Is Seidl's plan optimal for four electrons with a softened Coulomb repulsion?

On a continuous line, the unit cells from x = 0 to 7 have constant densities ρ = A 0.3, B 0.9, C 0.4, D 0.8, E 0.6, F 0.6, G 0.4. Pairs at distance d repel with w = 1/√(d² + 2.25). V is the least mean repulsion of any plan, a joint distribution of the 4 positions with density ρ.

Bounds on V are rounded outwards (lower ones down, upper ones up), and percentages come from the printed numbers. Numbers after “at least” are rounded down, and those after “within” up, as is the constant κ.

With ∫xρ = 13.9 and ∫x²ρ ≈ 61.93, the mean d² of a pair is at most (2/3)(61.93 − 193.21/4) ≈ 9.09, which would need a fixed centre of mass. As w is falling and convex in d², V ≥ 1.781.

The running totals of ρ are 0.3, 1.2, 1.6, 2.4, 3, 3.6, 4. Seidl's plan puts particles where they reach t, t + 1, t + 2 and t + 3, for t uniform in (0, 1), moving linearly through
t | positions | repulsion, at the unrounded positions
0 | 0, 1.78, 3.5, 5 | 2.075
0.2 | 0.67, 2, 3.75, 5.33 | 2.160
0.3 | 1, 2.25, 3.88, 5.5 | 2.215
0.4 | 1.11, 2.5, 4, 5.67 | 2.208
0.6 | 1.33, 3, 4.33, 6 | 2.191
1 | 1.78, 3.5, 5, 7 | 2.037
Integrating over t gives V ≤ 2.14752. The plan would be optimal if w were convex in d, but w is concave below d ≈ 1.06. The tangent at d = 1.91 stays under w down to 0, and using it on that stretch makes w convex and gives V ≥ 2.13628. The two differ because neighbours come within 1.25.

A plan on cell centres becomes a continuous one, with the same distances, when all particles slide together across their cells. This one gives V ≤ 2.195:
probability | cells | d | repulsion, rounded
0.2 | ACDF | 2, 3, 5, 1, 3, 2 | 0.400 + 0.298 + 0.192 + 0.555 + 0.298 + 0.400 = 2.143
0.1 | ACEF | 2, 4, 5, 2, 3, 1 | 0.400 + 0.234 + 0.192 + 0.400 + 0.298 + 0.555 = 2.079
0.2 | BBDF | 0, 2, 4, 2, 4, 2 | 0.667 + 0.400 + 0.234 + 0.400 + 0.234 + 0.400 = 2.335
0.1 | BCEF | 1, 3, 4, 2, 3, 1 | 0.555 + 0.298 + 0.234 + 0.400 + 0.298 + 0.555 = 2.340
0.4 | BDEG | 2, 3, 5, 1, 3, 2 | 0.400 + 0.298 + 0.192 + 0.555 + 0.298 + 0.400 = 2.143

For a lower bound, take any plan and round each coordinate up or down at random, independently and without bias, to a mesh of spacing h. That adds a variance of h²/6 on average, so if w″ ≤ κ the repulsion rises by at most κh²/6 for each pair, or κh² in all. Here w″ peaks at d² = 3.375, and κ = 0.06 suffices. Whatever the plan, each cell's weight goes equally to its ends, giving node occupations m. So for any potential u on the nodes, the rounded plan costs at least the mesh bound, Σmu + min(repulsion − Σu), minimized over all their configurations. For h = 1, with an optimal u rounded:
x = 0, 1, 2, 3, 4, 5, 6, 7: m = 0.15, 0.6, 0.65, 0.6, 0.7, 0.6, 0.5, 0.2; u = 0.064, 0.325, 0.58, 0.645, 0.58, 0.511, 0.25, 0
Rounded down, Σmu is 1.8062 and the minimum is 0.3424, with particles at 2, 3, 5 and 7.

Finer meshes, with upper bounds from sliding plans across cells of side h (the best of which stands for V in gap/V), give
h | nodes | mesh bound | κh², rounded up | V ≥ | V ≤ | gap/V | time
1 | 8 | 2.148 | 0.060 | 2.088 | 2.195 | 5.0% | 0.01 s
1/2 | 15 | 2.1481 | 0.0150 | 2.1331 | 2.1581 | 1.2% | 0.01 s
1/4 | 29 | 2.1485 | 0.0038 | 2.1447 | 2.1495 | 0.22% | 0.04 s
1/8 | 57 | 2.14768 | 0.00094 | 2.14674 | 2.14808 | 0.062% | 0.4 s
1/16 | 113 | 2.14751 | 0.00024 | 2.14727 | 2.14765 | 0.018% | 3 s

The best of these bounds are 2.14727 ≤ V ≤ 2.14752, so Seidl's plan is within 0.012%, but not proved optimal. Changing the range in w = 1/√(d² + s), and taking the better of the mesh h = 1/8 and the bounds from Seidl's plan:
s | V ≥ | V ≤ | Seidl's plan | which is
0.25 | 2.6495 | 2.6496 | 2.6496 | optimal, as the tangent at d = 0.64 leaves w unchanged at all its distances
1 | 2.413783 | 2.413786 | 2.413786 | within 0.00013%, but not proved optimal
6.25 | 1.68529 | 1.68587 | 1.69513 | too high by at least 0.54%
20.25 | 1.136709 | 1.136878 | 1.144726 | too high by at least 0.69%